Band minimum with Rashba spin–orbit coupling, in a rectangular lattice with plane group p2mm

A spin-½ particle in the infinite plane has H = p² + 0.3 p₁σy − 0.3 p₂σx + V, where p₁ and p₂ are the components of −i∇ along ∇x and across it (on the side of ∇y), and

V = 0.6 C₁ − 0.5 C₂ − 0.3 C₃
C₁ = cos x
C₂ = cos x cos y
C₃ = cos 2x

The coordinates are the phases bᵢ·r of the cell's reciprocal basis, so ∇² = ∂x² + 2∂y², with energies in units of ħ²b₁²/2m. Reciprocal vectors G = (h, j) have integer entries, and |G|² = h² + 2j². Bound its least energy E₁ over all Bloch vectors.

Bounds are rounded outwards (lower ones down, upper ones up), and squared distances are rounded up. Percentages come from the printed numbers.

Term by term, V ≥ v = −(0.6×1 + 0.5×1 + 0.3×1) = −1.4. First bound E₀, the least energy of p² + V, whose eigenfunction is positive and so fully symmetric.

function | t = p² | mean square
f₁ = 1 | 0 | 1
f₂ = cos x | 1 | 1/2
f₃ = cos y | 2 | 1/2
f₄ = cos x cos y | 3 | 1/4
f₅ = cos 2x | 4 | 1/2
f₆ = cos 2x cos y | 6 | 1/4
f₇ = cos 3x | 9 | 1/2

C₁f₁ = f₂
C₂f₁ = f₄
C₃f₁ = f₅
Vf₁ = 0.6 f₂ − 0.5 f₄ − 0.3 f₅
C₁f₂ = (1/2) f₁ + (1/2) f₅
C₂f₂ = (1/2) f₃ + (1/2) f₆
C₃f₂ = (1/2) f₂ + (1/2) f₇
Vf₂ = 0.3 f₁ − 0.15 f₂ − 0.25 f₃ + 0.3 f₅ − 0.25 f₆ − 0.15 f₇

Orthogonal to f₁ and f₂, p² + V ≥ t + v ≥ 2 − 1.4 = 0.6. So E = −0.252 is a lower bound if the Schur complement of p² + V − E on f₁ and f₂ is nonnegative. Each other function lowers that by at most the product of its couplings over t + v − E, which leaves [[a, b], [b, c]], with
a = 0.252 − 0.0625/1.852 − 0.045/2.852 ≥ 0.2024
c = 0.551 − 0.03125/0.852 − 0.045/2.852 − 0.015625/4.852 − 0.01125/7.852 ≥ 0.4938
|b| = |0.3 + 0.045/2.852| ≤ 0.3158
As a > 0 and ac ≥ b², E₀ ≥ −0.252. From above, f₁ + u f₂ has energy (0.6 u + 0.425 u²)/(1 + 0.5 u²), and u = −0.59 gives E₀ ≤ −0.175. More functions give −0.22873 ≤ E₀ ≤ −0.22872.

Without V the least energy is min [p² − 0.3 |p|] = −0.0225, so E₁ ≥ −1.4225. Multiplying the minimizing spinor plane wave by that eigenfunction gives E₁ ≤ E₀ − 0.0225 ≤ −0.2512. Completing squares, H = (p₁ + 0.15σy)² + (p₂ − 0.15σx)² − 0.045 + V. A gauge field, even a matrix one, can't bring the kinetic energy below that of the spinor's modulus, so this diamagnetic inequality gives E₁ ≥ E₀ − 0.045 ≥ −0.2738. Or give a share s of p² to the spin terms and the rest to V, and add the two parts' least energies. These rows include the best of s = 0.1, 0.2, …, 0.9:

s | spin part ≥ | lattice part ≥ | E₁ ≥
0.1 | −0.2250 | −0.2525 | −0.4775
0.3 | −0.0750 | −0.3154 | −0.3904
0.5 | −0.0450 | −0.4106 | −0.4556

V's symmetries, with the spin turned to match, and time reversal leave 1/4 of the zone, a quadrilateral with corners Γ = (0, 0), X = (1/2, 0), Y = (0, 1/2) and S = (1/2, 1/2). Keep 86 spinor waves, and use H ≥ p² − 0.3 |p| − 1.4 on the rest, with |p| ≥ |G| − max |k|, in a Schur complement at energy 0.8, to get a lower matrix. Cut the domain into cells, and let μ be the lower matrix's least eigenvalue at k, which is at most the lowest band there. For any point c, μ − |k − c|² is concave in k, so its least value at the corners bounds the whole cell. With rounded entries, eight triangles give E₁ ≥ −0.2692:

corners | μ there | c | squared distance to c | least difference
Γ, (0, 1/4), (1/8, 1/8) | −0.2424, −0.2228, −0.2591 | (0.04, 0.11) | 0.0258, 0.0408, 0.0077 | −0.2682
Γ, (1/4, 0), (1/8, 1/8) | −0.2424, −0.2478, −0.2591 | (0.14, 0.06) | 0.0268, 0.0193, 0.0087 | −0.2692
(0, 1/4), Y, (1/4, 1/4) | −0.2228, 0.0180, −0.2067 | (0.09, 0.25) | 0.0081, 0.1331, 0.0256 | −0.2323
(1/8, 1/8), (0, 1/4), (1/4, 1/4) | −0.2591, −0.2228, −0.2067 | (0.11, 0.14) | 0.0007, 0.0363, 0.0438 | −0.2598
(1/8, 1/8), (1/4, 0), (1/4, 1/4) | −0.2591, −0.2478, −0.2067 | (0.19, 0.08) | 0.0083, 0.0164, 0.0614 | −0.2681
(1/4, 0), X, (1/4, 1/4) | −0.2478, −0.2106, −0.2067 | (0.3, 0.08) | 0.0153, 0.0528, 0.0603 | −0.2670
(1/4, 1/4), Y, S | −0.2067, 0.0180, 0.0512 | (1/4, 1/4) | 0, 0.1875, 0.1875 | −0.2067
(1/4, 1/4), X, S | −0.2067, −0.2106, 0.0512 | (0.38, 0.12) | 0.0507, 0.0432, 0.3032 | −0.2574

Ritz's value at about (0, 0.104), found by the bisection below, gives E₁ ≤ −0.263031. The slack is the distance to the best upper bound, as a share of E₀ − E₁ ≈ 0.0343. Now bisect the worst cell repeatedly, each half keeping its parent's bound if that is better. Here the corner values and distances aren't rounded.

method | E₁ ≥ | slack | time
diamagnetic | −0.2738 | 31% | –
sharing, s = 0.3 | −0.3904 | 371% | –
two triangles | −0.3184 | 161% | 16 ms
eight triangles | −0.2679 | 14% | 79 ms
30 triangles | −0.263080 | 0.14% | 0.3 s
120 triangles | −0.263032 | 0.0029% | 1.5 s

So −0.263032 ≤ E₁ ≤ −0.263031. At Γ the band is at least −0.2424, so the minimum isn't there. The spin terms gain between 1.52 and 1.53 times what they do without V. At other couplings:

spin–orbit terms times | E₀ − E₁ | without V | a near-best k
0.5 | [0.0086, 0.0087] | 0.0056 | (0, 0.05)
1 | [0.0343, 0.0344] | 0.0225 | (0, 0.10)
1.5 | [0.0764, 0.0765] | 0.0506 | (0.002, 0.15)